Casimir inequalities for the spin-(1, 2, 1) Heisenberg chain of linked triangles

Each cell n ∈ ℤ has spins aₙ, bₙ and cₙ of lengths 1, 2 and 1 (ħ = 1), and

H = Σₙ [aₙ·bₙ + bₙ·cₙ + aₙ·cₙ + 2 cₙ·aₙ₊₁].

Bound the ground-state energy per cell, e, in exact rationals by adding angular momenta.

Bounds and percentage ranges are rounded outwards (lower ends down, upper ends up), but a fraction's decimal after ≈ is rounded to the nearest. The gap and percentages come from the printed bounds.

Averaged over n, let x = ⟨aₙ·bₙ + bₙ·cₙ⟩/2, y = ⟨aₙ·cₙ⟩ and z = ⟨cₙ·aₙ₊₁⟩, so that e = 2x + y + 2z. A block here is two groups of spins, with one coupling inside each and one between them. The pairs in a group of total length A add up to [A(A + 1) − Σs(s + 1)]/2, and groups of lengths A ≥ B have a scalar product in [−B(A + 1), AB]. A block's lowest level, averaged over its images under the lattice's symmetries, is a linear inequality on the means, and a linear program combines these.

Single bonds give x ≥ −3, y ≥ −2 and z ≥ −2, so e ≥ −6 − 2 − 4 = −12.

Blocks of three spins:
- With a₁ + c₁ of length 0, 1 or 2, 2 b₁·(a₁ + c₁) + 3 a₁·c₁ is at least 0 − 6 = −6, −6 − 3 = −9 or −12 + 3 = −9, so 4x + 3y ≥ −9 (the last optimum had −18).
- c₁·(b₁ + a₂) ≥ −1×(3 + 1), so x + z ≥ −4 (was −5).
Then e = (1/3)(4x + 3y) + (2/3)(x + z) + (4/3)z ≥ −3 − 8/3 − 8/3 = −25/3 ≈ −8.3333. An optimal point is x = −2, y = −1/3, z = −2. Such blocks of four, five or six gain nothing in x, y and z alone.

Bring in the uncoupled p = ⟨bₙ·aₙ₊₁ + cₙ·bₙ₊₁⟩/2 and q = ⟨aₙ·aₙ₊₁ + cₙ·cₙ₊₁⟩/2, which must cancel in the end:
- With a₁ + b₁ + a₂ of length 0, 1, 2, 3 or 4, 3 c₁·(a₁ + b₁ + a₂) + a₁·b₁ + a₁·a₂ + b₁·a₂ is at least −5, −10, −11, −11 or −10, so 4x + 3y + 3z + p + q ≥ −11.
- With a₂ + c₂ of length 0, 1 or 2, 2 (a₂ + c₂)·(c₁ + b₂ + a₃) + 5 a₂·c₂ is at least 0 − 10 = −10, −10 − 5 = −15 or −20 + 5 = −15, so 4x + 5y + 4z + 4q ≥ −15.
- With b₁ + a₂ of length 1, 2 or 3, 3 c₁·(b₁ + a₂) + b₁·a₂ is at least −6 − 3 = −9, −9 − 1 = −10 or −12 + 2 = −10, so 3x + 3z + p ≥ −10.
- With a₁ + b₁ of length 1, 2 or 3, −2 a₂·(a₁ + b₁) + a₁·b₁ is at least −2 − 3 = −5, −4 − 1 = −5 or −6 + 2 = −4, so x − 2p − 2q ≥ −5.
- With c₁ + a₂ of length 0, 1 or 2, −a₁·(c₁ + a₂) + c₁·a₂ is at least 0 − 2 = −2, −1 − 1 = −2 or −2 + 1 = −1, so −y + z − q ≥ −2.
Then e = (6/23)(4x + 3y + 3z + p + q) + (3/23)(4x + 5y + 4z + 4q) + (2/23)(3x + 3z + p) + (4/23)(x − 2p − 2q) + (10/23)(−y + z − q) ≥ −66/23 − 45/23 − 20/23 − 20/23 − 20/23 = −171/23 ≈ −7.4348. An optimal point is x = −47/23, y = 11/23, z = −44/23, p = 43/23, q = −9/23.

Bring in the uncoupled r = ⟨cₙ·aₙ₊₂⟩, which must cancel in the end:
- Of the 15 choices of length for c₁ + b₂ + a₃ and a₂ + c₂, 4 (a₂ + c₂)·(c₁ + b₂ + a₃) + c₁·b₂ + c₁·a₃ + b₂·a₃ + 10 a₂·c₂ is least at (0, 0), (3, 1), (4, 1) and (4, 2), the first giving 0 − 5 − 20 = −25, so 8x + 10y + 8z + 2p + 8q + r ≥ −25.
- With c₁ + a₂ + b₂ of length 0, 1, 2, 3 or 4, −2 a₃·(c₁ + a₂ + b₂) + c₁·a₂ + c₁·b₂ + a₂·b₂ is at least −5, −6, −6, −5 or −3, so x + z − p − 2q − 2r ≥ −6.
- With c₁ + a₂ and c₂ + a₃ of lengths (0, 0), (0, 1), (0, 2), (1, 0), (1, 1), (1, 2), (2, 0), (2, 1) or (2, 2), −3 (c₁ + a₂)·(c₂ + a₃) + c₁·a₂ + 3 c₂·a₃ is at least −8, −5, 1, −7, −7, −4, −5, −8 or −8, so −3y + 4z − 6q − 3r ≥ −8.
- With c₁ + a₃ of length 0, 1 or 2, −b₂·(c₁ + a₃) + c₁·a₃ is at least 0 − 2 = −2, −2 − 1 = −3 or −4 + 1 = −3, so −2p + r ≥ −3.
Then e = (1/3)(4x + 3y + 3z + p + q) + (1/40)(8x + 10y + 8z + 2p + 8q + r) + (3/20)(3x + 3z + p) + (1/60)(x + z − p − 2q − 2r) + (1/12)(−3y + 4z − 6q − 3r) + (31/120)(−2p + r) ≥ −11/3 − 5/8 − 3/2 − 1/10 − 2/3 − 31/40 = −22/3 ≈ −7.3333. An optimal point is x = −13/6, y = 1/2, z = −7/4, p = 7/4, q = −1/3, r = 1/2.

All two-group blocks of up to six among seven consecutive spins (ordered a₁, b₁, c₁, a₂, …), with 12 unknowns, stay at −22/3. The uncoupled p, q and r were picked with hindsight, by trying subsets of the means in this program's certificate.

From above, take products of blocks in which two groups at full length are coupled to their least total spin. The projection theorem gives the moments, and a bond between blocks has their product. Periods of 1, 2 and 3 cells were searched.
- Single spins, repeated every two cells: point a₁, c₁, b₂ up and b₁, a₂, c₂ down. Then x = −2, y = 1 and z = −1, so e ≤ −5.
- Pairs, repeated every two cells: couple b₁ with a₁ to total spin 1, pointing up, so that ⟨a₁·b₁⟩ = −3, ⟨bᶻ₁⟩ = 3/2 and ⟨aᶻ₁⟩ = −1/2; likewise b₂ with c₂, pointing down; point a₂ up and c₁ down. Then x = (−2×3 − 2×3/2)/4 = −9/4, y = 1/2 and z = (−1 − 1/4)/2 = −5/8, so e ≤ −21/4 = −5.25.
- Up to five spins, repeated every two cells: couple c₁ + b₂ (spin 3) with a₂ to total spin 2, pointing down, so that ⟨c₁·a₂⟩ = −4/3, ⟨a₂·b₂⟩ = −8/3, ⟨cᶻ₁⟩ = −8/9, ⟨bᶻ₂⟩ = −16/9 and ⟨aᶻ₂⟩ = 2/3; likewise c₂ + b₃ with a₃, pointing up. Then x = (−2×8/3 − 2×128/81)/4 = −172/81, y = 16/27 and z = −4/3, so e ≤ −512/81 ≈ −6.3210.

Numerically, weighted clusters of 7 spins certify e ≥ −7.064 (0.1 s for the best cluster tried), and a matrix-product state of bond dimension 32 certifies e ≤ −6.995 (2 s). The gap between the rational bounds −22/3 and −512/81 is 1.01, about 14% of |e| ≈ 6.995. By the numerical bounds, the rational lower bound's own error is 26 to 34% of that gap.

The matrix-product state has x = −2.306, y = 0.574, z = −1.479, p = 1.594, q = −0.410 and r = 0.353 (uncertified). Its excess over −22/3 is the sum of each inequality's slack times its multiplier:

inequality | slack | multiplier | product
4x + 3y + 3z + p + q ≥ −11 | 0.245 | 1/3 | 0.082
8x + 10y + 8z + 2p + 8q + r ≥ −25 | 0.721 | 1/40 | 0.018
3x + 3z + p ≥ −10 | 0.239 | 3/20 | 0.036
x + z − p − 2q − 2r ≥ −6 | 0.735 | 1/60 | 0.012
−3y + 4z − 6q − 3r ≥ −8 | 1.763 | 1/12 | 0.147
−2p + r ≥ −3 | 0.165 | 31/120 | 0.043

These products, from the rounded means, add up to 0.338.

With coupling J on the z bonds, e = 2x + y + Jz. Leaving out the uncoupled pairs, the inequalities above give:

J | optimal x, y, z | e ≥
0 to 2/3 | −3, 1, −1 | −5 − J
2/3 to 4 | −2, −1/3, −2 | −13/3 − 2J